Blume–Emery–Griffiths model on the breathing square lattice, with J₁, J₂, K₁, h and D

The infinite breathing square lattice has sites (0,0), (3,0), (0,3), (3,3), repeated with periods (7,0) and (0,7), with metric R² = x² + y². Each site has a spin S = 0 or ±1, and H = Σ J SᵢSⱼ + Σ K Sᵢ²Sⱼ² + Σ D Sᵢ² − Σ h Sᵢ, counting each pair once, with couplings labelled by symmetry class.

class | R² | example | pairs per site
1 | 9 | (0,0) to (3,0) | 1
2 | 16 | (−4,0) to (0,0) | 1

Bound the ground-state energy per site, E₀, for (J₁, J₂, K₁, h, D) = (4, −2, 2, 1, 3), (6, 1, 7, 1, 3) and (−5, 2, 2, 2, −1).

With spatial averages M = ⟨S⟩, Q = ⟨S²⟩, C = ⟨SᵢSⱼ⟩ and X = ⟨Sᵢ²Sⱼ²⟩, the energy per site is E = J₁C₁ + J₂C₂ + K₁X₁ − hM + DQ. An inequality that holds in every state of a small cluster can be averaged over all the cluster's symmetry images. That makes it a linear constraint on these moments in any configuration, periodic or not. Below, a, b, c, … are the values on a cluster's sites, in order, and brackets give the classes of their pairs. Each step adds a constraint that the last optimum violates, and minimizes E again. The steps were picked from a wider search, with the final certificate known.

For (4, −2, 2, 1, 3), E = −M + 3Q + 4C₁ − 2C₂ + 2X₁. Term by term, E ≥ −7 at the moments (M, Q, C₁, C₂, X₁) = (1, 0, −1, 1, 0).
On the site a (0,0), the integer N = a has ⟨N⟩ = M and ⟨N²⟩ = Q, so N(N−1) ≥ 0 gives L₁ = −M + Q ≥ 0. It was −1 at the last optimum; now linear programming gives E ≥ −6 at (0, 0, −1, 1, 0).
On (−4,0), (0,0) [in class 2], (b−a)(b−a−1) ≥ 0 gives L₂ = Q − C₂ ≥ 0. It was −1; now E ≥ −4 at (1, 1, −1, 1, 0).
On (0,0), (3,0) [in class 1], (a+b)(a+b−1) ≥ 0 gives L₃ = −M + Q + C₁ ≥ 0. It was −1; now E ≥ −3 at (0, 1, −1, 1, 0).
On the sites of L₃, ab + a²b² ≥ 0 in all 3² states, so L₄ = C₁ + X₁ ≥ 0. It was −1; now E ≥ −1 at (0, 1, −1, 1, 1).
The certificate is E + 1 = 2L₂ + L₃ + 2L₄ + (1 + C₁), in which no term is negative. From above, a search of periodic cells suggests S = −1 where x + y ≡ 0 mod 2; otherwise S = +1 (8-site cell). Per cell SᵢSⱼ sums to −8 over 8 and 8 over 8 pairs, which matches the optimum, so E₀ = −1.
Relative to the ordering energy (a uniformly random configuration’s energy minus this one’s), 26/9 + 1 = 35/9, the gap went 154%, 129%, 77%, 51%, 0, and dropping one constraint reopens it to 51% (L₂), 26% (L₃) or 51% (L₄). For general couplings the multipliers are D − h on L₂, h on L₃, K₁ on L₄, J₁ − K₁ − h on (1 + C₁) and h − J₂ − D on (1 − C₂). Varying h alone, the proof holds for 1 ≤ h ≤ 2.

For (6, 1, 7, 1, 3), E = −M + 3Q + 6C₁ + C₂ + 7X₁. With L₁ to L₄, E ≥ −1 at (0, 0, 0, −1, 0).
On the sites of L₂, (a+b)(a+b+1) ≥ 0 gives L₅ = M + Q + C₂ ≥ 0. It was −1; now E ≥ 0 at (1/2, 1/2, 0, −1, 0).
The certificate is E = 2L₃ + 4L₄ + L₅ + 3X₁. Take S = 0 everywhere. Per cell SᵢSⱼ sums to 0 over 4 and 0 over 4 pairs, and the moments are (0, 0, 0, 0, 0), so E₀ = 0.
Relative to the ordering energy, 46/9, the gap went 20%, 0, and dropping one constraint reopens it to 78% (L₄) or 20% (L₅). Dropping just L₃ costs nothing.

For (−5, 2, 2, 2, −1), E = −2M − Q − 5C₁ + 2C₂ + 2X₁. With L₁ to L₅, E ≥ −10 at (1, 1, 1, −1, 0).
On the sites of L₂, (a+b)(a+b−1) ≥ 0 gives L₆ = −M + Q + C₂ ≥ 0. It was −1; now E ≥ −8 at (1, 1, 1, 0, 0).
On the sites of L₃, −ab + a²b² ≥ 0 in all 3² states, so L₇ = −C₁ + X₁ ≥ 0. It was −1; now E ≥ −6 at (1, 1, 1, 0, 1).
The certificate is E + 6 = 2L₆ + 2L₇ + 3(1 − Q) + 3(1 − C₁). Take S = −1 where x + y ≡ 0, 3, 6 mod 14; otherwise S = +1 (8-site cell). Per cell SᵢSⱼ sums to 8 over 8 and −8 over 8 pairs, and the moments are (0, 1, 1, −1, 1), so E₀ = −6.
Relative to the ordering energy, 2/9 + 6 = 56/9, the gap went 64%, 32%, 0, and dropping one constraint reopens it to 32% (L₆) or 32% (L₇). The simpler choice of S = +1 everywhere has moments (1, 1, 1, 1, 1), so the certificate's nonzero term is L₆ = 1, and it lies 2·1 = 2 above the lower bound.

The searches whose results were kept took 0.1 s.